Gap of a valence-bond solid of spins 2 and 5/2

An infinite chain repeats the sites A, B, C, D, of spins 2, 2, 5/2, 5/2. H = Σhᵢ has P(4) on AB, P(5/2) + P(7/2) + P(9/2) on BC, P(4) + P(5) on CD and P(5/2) + P(7/2) + P(9/2) on DA, where P(J) projects two neighbours on total spin J. Bound the bulk gap Δ.

All bounds are rounded outwards (lower ones down, upper ones up). The percentage width comes from the printed bounds, as does the percentage after “at least”, which is rounded down.

The ground state Ω has n = 1, 3, 2, 3 spin-½ singlets on AB, BC, CD, DA, which caps J at 3, 3/2, 3, 3/2, and is unique by the AKLT argument. With x = Sᵢ·Sᵢ₊₁:
AB: J = 0, 1, 2, 3, 4 has x = −6, −5, −3, 0, 4, so h = (x + 6)(x + 5)(x + 3)x/2520
BC, DA: J = 1/2, 3/2, 5/2, 7/2, 9/2 has x = −7, −11/2, −3, 1/2, 5, so h = (x + 7)(2x + 11)(6x² − 41x + 75)/5040
CD: J = 0, 1, 2, 3, 4, 5 has x = −35/4, −31/4, −23/4, −11/4, 5/4, 25/4, so h = −(4x + 35)(4x + 31)(4x + 23)(4x + 11)(8x − 55)/29030400

Upper bounds. The single mode ΣuᵢSᵢᶻΩ is orthogonal to Ω. Sᵢᶻ raises a bond's total spin J by at most 1, so the bond costs K|uᵢ − uᵢ₊₁|², with K the product of the top J's probability, the mean squared matrix element and the first penalty. Correlations are ⟨SᵢᶻSⱼᶻ⟩ = (Sᵢ+1)(Sⱼ+1)/3 times −n/(n+2) for each bond between.
bond | J: probability | squared element | K | −n/(n+2)
AB | 0: 1/10, 1: 27/100, 2: 7/20, 3: 7/25 | 3 → 4: 3/7 | 3/25 | −1/3
BC | 1/2: 8/15, 3/2: 7/15 | 3/2 → 5/2: 6/5 | 14/25 | −3/5
CD | 0: 1/8, 1: 63/200, 2: 7/20, 3: 21/100 | 3 → 4: 20/21 | 1/5 | −1/2
DA | 1/2: 8/15, 3/2: 7/15 | 3/2 → 5/2: 6/5 | 14/25 | −3/5
For uᵢ = (−1)ⁱ a cell has energy 144/25 and squared norm 5383/141, so Δ ≤ 0.151. Multiplying uᵢ by 1, 1, 2, 2 on A, B, C, D changes these to 344/25 and 13090/141, so Δ ≤ 0.149. Optimizing a plane wave that alters Ω's matrix-product tensors on 1, 2, 3 sites (27, 152, 632 parameters, 2 s) gives Δ ≤ 0.134, 0.105, 0.101 at a phase per cell of 0. On 2 sites, waves with Sᶻ = 0, 1, 2 give 0.105, 0.105, 0.287.

On three sites the penalized spins of the two bonds overlap by 6j symbols. The lowest sectors of h₁ + h₂ with several states in which both bonds can be penalized:
sites | total spin | bond spins | overlaps | least nonzero level
ABC | 3/2 | 4 × 5/2,7/2 | [[3√30/70,√10/70]] | (E − 1)(35E² − 70E + 33) = 0, E = (35 − √70)/35
ABC | 5/2 | 4 × 5/2,7/2,9/2 | [[9√15/70,8√5/105,1/42]] | (E − 1)²(245E² − 490E + 177) = 0, E = (35 − 2√85)/35
ABC | 7/2 | 4 × 5/2,7/2,9/2 | [[3√11/14,√66/21,√15/42]] | (E − 1)²(98E² − 196E + 33) = 0, E = (14 − √130)/14
BCD | 2 | 5/2,7/2,9/2 × 4 | [[9√15/70], [8√5/105], [1/42]] | (E − 1)²(245E² − 490E + 177) = 0, E = (35 − 2√85)/35
BCD | 3 | 5/2,7/2,9/2 × 4,5 | [[3√10/14,√165/42], [13√2/42,√33/63], [√22/42,√3/126]] | (E − 1)(686E⁴ − 2744E³ + 3591E² − 1694E + 165) = 0, E = 0.1296
BCD | 4 | 5/2,7/2,9/2 × 4,5 | [[√22/14,√77/14], [3√10/14,√35/21], [3√2/14,√7/42]] | (E − 1)(E − 2)(294E² − 588E + 253) = 0, E = (42 − √246)/42
DAB has the same least levels as ABC.
CDA has the same least levels as BCD.
Over all sectors, listed or not, the nonzero levels are at least 0.1855 on ABC and DAB; 0.1295 on BCD and CDA. As H² ≥ Σ(hᵢ + hᵢ₊₁)² − Σhᵢ², and h² is at most its largest weight times h, H² ≥ γH holds with γ, set by CD, equal to 0.1295 + 0.1295 − 1, which is not positive.

Lower bounds. Let εₘ be the least nonzero level of m consecutive terms with open ends. Terms more than 1 apart commute, so their products are ≥ 0, and ‖h‖ ≤ 1. Squaring the block and adding its translates, as Knabe did, then gives Δ ≥ (mεₘ − 1)/(m − 1), which no length below makes positive. More flexibly, a semidefinite program makes Σᵢⱼhᵢhⱼ/(m − |i − j|) − γΣhᵢ/m + Y⊗1 − 1⊗Y ≥ 0 on the block, where Y acts on the excited states of m − 1 terms, within each total spin. Over all translates Y cancels and only distant products are missing, so H² ≥ γH and Δ ≥ γ.
m | largest matrix | εₘ ≥ | its total spin and sites | unknowns in Y | γ | seconds
2 | 5 | 0.1295 | 3, BCD | 9 | fails (≈ −0.69) | 0.08
3 | 20 | 0.1162 | 1, BCDA | 172 | fails (≈ −0.016) | 0.3
4 | 95 | 0.1167 | 3, ABCDA | 3354 | 0.0883 | 13
5 | 470 | 0.1191 | 1, ABCDAB | – | not run | 2

What mattered at m = 4. Each version of that inequality is limited by a worst block state (uncertified), whose products at distance 0, 1, … add up to about the best γ, in units of its energy. With Y = 0 it has 19, 31, 31, 19% of its energy on successive terms (averaged over degenerate states), whereas Y forces equal shares, on average over where the block starts.
version | % of its energy in the leading parts of h | products by distance | γ
Y = 0 | CD(4): 30, BC(5/2): 21, DA(5/2): 21, AB(4): 17, the rest: 11 | 1.000, −1.226, 0.120, 0.003 | none
no products beyond distance 1 | CD(4): 28, BC(5/2): 20, DA(5/2): 20, AB(4): 18, the rest: 14 | 1.000, −1.221 | none
full | CD(4): 34, BC(5/2): 21, DA(5/2): 21, AB(4): 17, the rest: 7 | 1.0000, −1.0773, 0.1602, 0.0056 | 0.0883

So 0.0883 ≤ Δ ≤ 0.101, a width of 13% of the upper bound. The bound from the best explicit u above is too high by at least 47%.